Temple and Schur bounds for Fe₄ as a sulfide-bridged cubane

All 4 sites are Fe²⁺ (s = 2). H = Σ J Sᵢ·Sⱼ over 6 bonds (model values, cm⁻¹):
J = 150 on 1–2, 1–3, 1–4, 2–4
J = 130 on 3–4
J = 100 on 2–3
Bound E(S), the lowest energy of total spin S, and find the ground state's spin.

Bounds are rounded outwards (lower ones down, upper ones up), and the squared elements w and the terms of Schur's sum are rounded up. Errors and differences come from the printed numbers.

With S(…) summing spins, H is H₀ = 100 S₂·S₃ + 150 S₁·S(2,3) + 150 S(1,2,3)·S₄ plus V = −20 S₃·S₄. If S(2,3) and S(1,2,3) have spins a and b, H₀ has Kambe's levels ε = −25 a(a+1) + 75 S(S+1) − 1500. Also −20 S₃·S₄ ≥ −20×2×2 = −80.

By Weyl, a sector's nth level is at least its nth ε − 80; ρ is this bound for n = 2. Its first Kambe state has ⟨H⟩ = η ≥ E, where each bond of V adds J × projection factors × the dot product of the groups it joins. V's squared elements w to other states follow from 6j symbols, and only nonzero ones are listed. Temple gives E ≥ η − Σw/(ρ − η) if η < ρ. The Schur complement gives E ≥ L if L < ρ and Σ w/(ε − 80 − L) ≤ η − L.

S = 0, 5 multiplets: (a, b) = (4, 2) at ε = −2000, (3, 2) at −1800, (2, 2) at −1650, (1, 2) at −1550, …
  η = −2000 − 20×(5/6)×(−6) = −1900, and ρ = −1880.
  To (3, 2) at −1800: w = 20²×9/7 < 514.3
  Temple: E ≥ −1900 − 514.3/20 ≥ −1925.72.
  Schur: L = −1914.79 works, as 514.3/34.79 ≤ 14.783 ≤ 14.79.

S = 1, 12 multiplets: (a, b) = (4, 2) at ε = −1850, (4, 3) at −1850, (3, 1) at −1650, (3, 2) at −1650, …
  η = −1850 − 20×(5/6)×(−5) = −5300/3, between −1766.667 and −1766.666. The lowest ε is degenerate, so Weyl's E ≥ −1930 stands.

Diagonalization certifies −1903.2699 ≤ E(0) ≤ −1903.2698. Errors from that upper end, relative to η − E ≈ −1900 + 1903.2698 = 3.2698, with Schur and Ritz keeping the lowest Kambe states exactly:
  Weyl: ≥ −2080 (5405%)
  Temple: ≥ −1925.72 (687%)
  1 state: ≥ −1914.79 (352%), ≤ −1900 (100%)
  2 states: ≥ −1903.343 (2.2%), ≤ −1903.15 (3.7%)
  3 states: ≥ −1903.2709 (0.034%), ≤ −1903.2662 (0.11%)
Second-order perturbation theory, −1900 − 514.3/200 ≈ −1902.57, is too high by 21% of η − E.

For other spins Weyl gives E(2) ≥ −1630 from (4, 2), E(3) ≥ −1180 from (4, 2), E(4) ≥ −580 from (4, 2), and no less for the rest. That leaves S = 0 and 1 open. With every sector diagonalized, E(0) ≤ −1903.2698 and any other spin has E ≥ −1786.786, so 0 is lowest, by at least 116.4838 cm⁻¹.